Casimir bounds for a Heisenberg magnet in a field on a star with three arms

Site i has spin sᵢ and spin vector Sᵢ (ħ = 1). Enclose the lowest eigenvalue E₀ of
  (a) H = S₁·S₂ + S₁·S₃ + S₁·S₄ − 5Σᵢ Sᵢᶻ, with all spins 3/2
  (b) H = S₁·S₂ + S₁·S₃ + S₁·S₄ − (3/2)Σᵢ Sᵢᶻ, with all spins 1/2
  (c) H = 2S₁·S₂ + S₁·S₃ + S₁·S₄ − Σᵢ Sᵢᶻ, with all spins 1/2

Bounds are rounded outwards (lower ones down, upper ones up). Percentages come from the rounded numbers as printed.

(a) Giving each term its own lowest eigenvalue, E₀ ≥ −165/4. Larger blocks can do better, and the addition of angular momenta solves some of them.

Two groups of sites whose spins add up to p and q have, at total spin S, a scalar product of at least [S(S+1) − p(p+1) − q(q+1)]/2. When a block's field μ equals one of its allowed values of S, S(S+1)/2 − μS is least there. Allowing single bonds to take shares of the field, write H as the sum of the left sides in
  4(−S₂ᶻ) ≥ −6
  3(−S₃ᶻ) ≥ −9/2
  3(−S₄ᶻ) ≥ −9/2
  S₁·S₂ − (S₁ + S₂)ᶻ ≥ (2 − 2·(15/4))/2 − 1 = −15/4
  S₁·S₃ − 2(S₁ + S₃)ᶻ ≥ (6 − 2·(15/4))/2 − 4 = −19/4
  S₁·S₄ − 2(S₁ + S₄)ᶻ ≥ −19/4
The shared terms add up: −4 − 1 = −5 for S₂ᶻ; −3 − 1·2 = −5 for S₃ᶻ, S₄ᶻ; −1 − 1·2 − 1·2 = −5 for S₁ᶻ. So E₀ ≥ −113/4 = −28.25.

Allowing stars (a site with some of its neighbours), write H as the sum of the left sides in
  S₁·(S₂ + S₃ + S₄) − 5(S₁ + S₂ + S₃ + S₄)ᶻ ≥ (30 − 15/4 − 99/4)/2 − 25 = −97/4
Here −1·5 = −5 for S₁ᶻ, S₂ᶻ, S₃ᶻ, S₄ᶻ. So E₀ ≥ −97/4 = −24.25.

For an upper bound, take the state with
  S₂ + S₃ + S₄ (spin 9/2) and S₁ coupled to spin 4 up, with scalar product −17/4 and ⟨S₁ᶻ⟩ = −1/10, ⟨S₂ᶻ⟩ = ⟨S₃ᶻ⟩ = ⟨S₄ᶻ⟩ = 41/30
In a group of sites at its largest spin p, Sᵢ acts as sᵢ/p times the group's spin, and an inner bond gives sᵢsⱼ. The moments follow from a rule: if spins p and q are coupled to total spin S with Sᶻ = S, the first has the mean z component [S(S+1) + p(p+1) − q(q+1)]/(2S + 2). This gives ⟨H⟩ = −17/12 − 17/12 − 17/12 − 5·4 = −97/4 = −24.25. The bounds meet, so E₀ = −97/4 = −24.25.

(b) Term by term, E₀ ≥ −21/4.

If the spins of two groups of sites add up to p ≥ q, the scalar product of their spin vectors is at least −q(p + 1). Allowing single bonds to take shares of the field, write H as the sum of the left sides in
  (1/2)(−S₂ᶻ) ≥ −1/4
  −S₃ᶻ ≥ −1/2
  (3/2)(−S₄ᶻ) ≥ −3/4
  S₁·S₂ − (S₁ + S₂)ᶻ ≥ (2 − 2·(3/4))/2 − 1 = −3/4
  (1/2)S₁·S₃ ≥ −(1/2)·(1/2)·(3/2) = −3/8
  (1/2)[S₁·S₃ − (S₁ + S₃)ᶻ] ≥ (1/2)[(2 − 2·(3/4))/2 − 1] = −3/8
  S₁·S₄ ≥ −(1/2)·(3/2) = −3/4
Here −1/2 − 1 = −3/2 for S₂ᶻ; −1 − 1/2 = −3/2 for S₃ᶻ, S₁ᶻ; 1/2 + 1/2 = 1 for S₁·S₃. So E₀ ≥ −15/4 = −3.75.

Allowing stars, write H as the sum of the left sides in
  (1/4)S₁·(S₂ + S₃ + S₄) ≥ −(1/4)·(1/2)·(5/2) = −5/16
  (3/4)[S₁·(S₂ + S₃ + S₄) − 2(S₁ + S₂ + S₃ + S₄)ᶻ] ≥ (3/4)[(6 − 3/4 − 15/4)/2 − 4] = −39/16
Here 1/4 + 3/4 = 1 for S₁·S₂, S₁·S₃, S₁·S₄; −(3/4)·2 = −3/2 for S₁ᶻ, S₂ᶻ, S₃ᶻ, S₄ᶻ. So E₀ ≥ −11/4 = −2.75.

For an upper bound, take the state with
  S₂ + S₃ + S₄ (spin 3/2) and S₁ coupled to spin 1 up, with scalar product −5/4 and ⟨S₁ᶻ⟩ = −1/4, ⟨S₂ᶻ⟩ = ⟨S₃ᶻ⟩ = ⟨S₄ᶻ⟩ = 5/12
This gives ⟨H⟩ = −5/12 − 5/12 − 5/12 − 3/2 = −11/4 = −2.75. The bounds meet, so E₀ = −11/4 = −2.75.

(c) Term by term, E₀ ≥ −5.

Allowing single bonds to take shares of the field, write H as the sum of the left sides in
  −S₃ᶻ ≥ −1/2
  −S₄ᶻ ≥ −1/2
  S₁·S₂ ≥ −3/4
  S₁·S₂ − (S₁ + S₂)ᶻ ≥ −3/4
  S₁·S₃ ≥ −3/4
  S₁·S₄ ≥ −3/4
Here 1 + 1 = 2 for S₁·S₂. So E₀ ≥ −4.

Allowing stars, write H as the sum of the left sides in
  S₁·S₂ ≥ −3/4
  (1/2)S₁·(S₂ + S₃ + S₄) ≥ −(1/2)·(1/2)·(5/2) = −5/8
  (1/2)[S₁·(S₂ + S₃ + S₄) − 2(S₁ + S₂ + S₃ + S₄)ᶻ] ≥ (1/2)[(6 − 3/4 − 15/4)/2 − 4] = −13/8
Here 1 + 1/2 + 1/2 = 2 for S₁·S₂; 1/2 + 1/2 = 1 for S₁·S₃, S₁·S₄; −(1/2)·2 = −1 for S₁ᶻ, S₂ᶻ, S₃ᶻ, S₄ᶻ. So E₀ ≥ −3.

For an upper bound, take the state with
  S₂ + S₃ + S₄ (spin 3/2) and S₁ coupled to spin 1 up, with scalar product −5/4 and ⟨S₁ᶻ⟩ = −1/4, ⟨S₂ᶻ⟩ = ⟨S₃ᶻ⟩ = ⟨S₄ᶻ⟩ = 5/12
This gives ⟨H⟩ = 2·(−5/12) − 5/12 − 5/12 − 1 = −8/3 ≤ −2.6666.

Hence −3 ≤ E₀ ≤ −2.6666, a gap of 13% of the trial energy's depth below the spectrum's mean (at 0). Numerically (uncertified) E₀ ≈ −2.7808, so the lower bound has 66% of the slack.